Delsarte–Yudin and Cohn–Woo three-point bounds for 71 particles on the sphere S¹⁰ with the Gaussian core exp(−2r²)

N = 71 classical particles lie on the unit sphere in ℝ¹¹, and r is the chord between two. The energy E sums exp(−2r²) over all 2485 pairs, and E₀ is its minimum.

Bounds are rounded outwards (lower ones down, upper ones up). The percentages that pairs and triples leave or close come from the printed bounds.

With t = x·y = 1 − r²/2, a pair has f(t) = exp(4t − 4). The zonal polynomials of S¹⁰ are P₁ = t, P₂ = (11t² − 1)/10, P₃ = (13t³ − 3t)/10, P₄ = (65t⁴ − 26t² + 1)/40, … By the addition theorem, each structure factor S_k = 1 + (2/71) Σ_pairs P_k(t) is a sum of squares. For h = Σ c_k P_k,
E = 2520.5 c₀ − 35.5 h(1) + Σ_pairs (f − h) + 35.5 Σ_(k≥1) c_k S_k,
so E₀ ≥ 2520.5 c₀ − 35.5 h(1) if h ≤ f and c₁, c₂, … ≥ 0.

Where should h touch f? The uniform moments are ⟨t^j⟩ = 0, 1/11, 0, 3/143, … If S₁ to S_m vanished, a particle's 70 partners would have Σ t^j = 71⟨t^j⟩ − 1 = −1, 60/11, −1, 70/143, … up to j = m. Rule m, the Gauss or Radau quadrature for these sums, puts w partners at each root t of a polynomial. As f's derivatives are nonnegative, its Hermite interpolant there is an h ≤ f. Each has c_k ≥ 0, and proves E₀ ≥ 35.5 Σ w f. The last column is the rule's own 1 + Σ w P_(m+1)(t), which no real configuration can make negative. All entries are calculated from the unrounded t and w.
m | polynomial | t (w) | f(t) | lower bound | S_(m+1)
1 | 70t + 1 | −0.014 (70) | 0.01730 | 42.9 | −6.0
2 | (t + 1)(759t − 49) | −1 (5.18), 0.065 (64.82) | 0.0003355, 0.02371 | 54.6 | −5.4
3 | 649t² + 110t − 49 | −0.372 (26.42), 0.203 (43.58) | 0.004131, 0.04122 | 67.643 | 0.15
At m = 4 the rule needs w = −0.17 at t = −1. Rule 3 has S₅ = 1.8, S₆ = 1.5, S₇ = 0.60, S₈ = 0.83, S₉ = 1.2, and nothing negative up to k = 16, so by duality those degrees add nothing.

For an explicit h of degree 3, round the nodes to −0.4, −0.4, 0.2, 0.2 (doubled where h is tangent). Calculated unrounded and shown to 6 decimals, f's divided differences are
order 0: 0.003698, 0.003698, 0.040762, 0.040762
order 1: 0.014791, 0.061774, 0.163049
order 2: 0.078304, 0.168792
order 3: 0.150812
h = 0.003698 + 0.014791(t + 0.4) + 0.078304(t + 0.4)² + 0.150812(t + 0.4)²(t − 0.2)
= 0.017317 + 0.077435t + 0.168792t² + 0.150812t³
= 0.032662 + 0.112238 P₁ + 0.153447 P₂ + 0.11601 P₃.
Here f − h = (t + 0.4)²(t − 0.2)² f⁽⁴⁾(ξ)/24 ≥ 0, h(1) = 0.41436 and E₀ ≥ 67.61.

Could real particles follow rule 3? Call its shells A, B. The polynomials ℓ_a = Σ ℓ_ak P_k that are 1 on shell a and 0 on the others are 0.3526 − 1.7389 P₁, 0.6474 + 1.7389 P₁. Sums of their products would be uniform averages, so a pair in shell c, at t, would carry 71 Σ ℓ_ak ℓ_bk P_k(t)/n_k − ℓ_a(1)δ_bc − ℓ_b(1)δ_ac triangles with the other sides a and b, where n_k = 1, 11 counts harmonics. The table uses the unrounded t and ℓ.
ab on c | Gram determinant | count
AA on A | 0.481 | 4.336
AB on A | 0.738 | 21.088
BB on A | 0.749 | 22.489
AA on B | 0.738 | 12.787
AB on B | 0.749 | 13.637
BB on B | 0.893 | 28.94
The counts aren't all integers. About one particle, each of its B partners would see others at azimuthal cosines −0.431 (×13.637), 0.169 (×28.94), so (from the unrounded values) their structure factors on S⁹ would start 0, 0, 0.06, 0.69, 1.75, 1.13.

For three distinct particles x, y, z let u = x·y, v = x·z, p = y·z − uv and q = (1 − u²)(1 − v²). The zonal polynomials of the azimuths about x become Q₀ = 1, Q₁ = p, Q₂ = (10p² − q)/9, Q₃ = (4p³ − pq)/3, Q₄ = (56p⁴ − 24p²q + q²)/33, Q₅ = (224p⁵ − 140p³q + 15pq²)/99, … Averaged over triples, M_k[i, j] = 69⟨u^i v^j Q_k⟩ + ⟨u^(i+j) (1 − u²)^k⟩ is positive semidefinite, by the same addition theorem, and the Gram determinant requires q ≥ p². A semidefinite program adds this up to total degree D, and interval arithmetic verifies its bound.
D | moments | nearest shells t (w) with w > 0.06, uncertified | lower bound | seconds
6 | 22 | −0.37 (26.4), 0.2 (43.6) | no gain | 0.2
8 | 40 | −0.37 (26.4), 0.2 (43.6) | no gain | 0.3
10 | 66 | −0.37 (26.4), 0.2 (43.6) | no gain | 0.7
12 | 101 | −0.37 (26.4), 0.2 (43.6) | no gain | 1.9

The best of 1000 numerical descents has, numerically, 19 kinds of site, with t from −0.576 to 0.389. Its verified energy gives 67.643 ≤ E₀ ≤ 68.504. Random positions average 90.84, so the correlation energy (the amount that the upper bound saves) is 22.34. Pairs alone leave 3.9% of the correlation energy. Triples close 0% of that at D = 6, 0% at D = 8, 0% at D = 10 and 0% at D = 12, leaving 3.9%.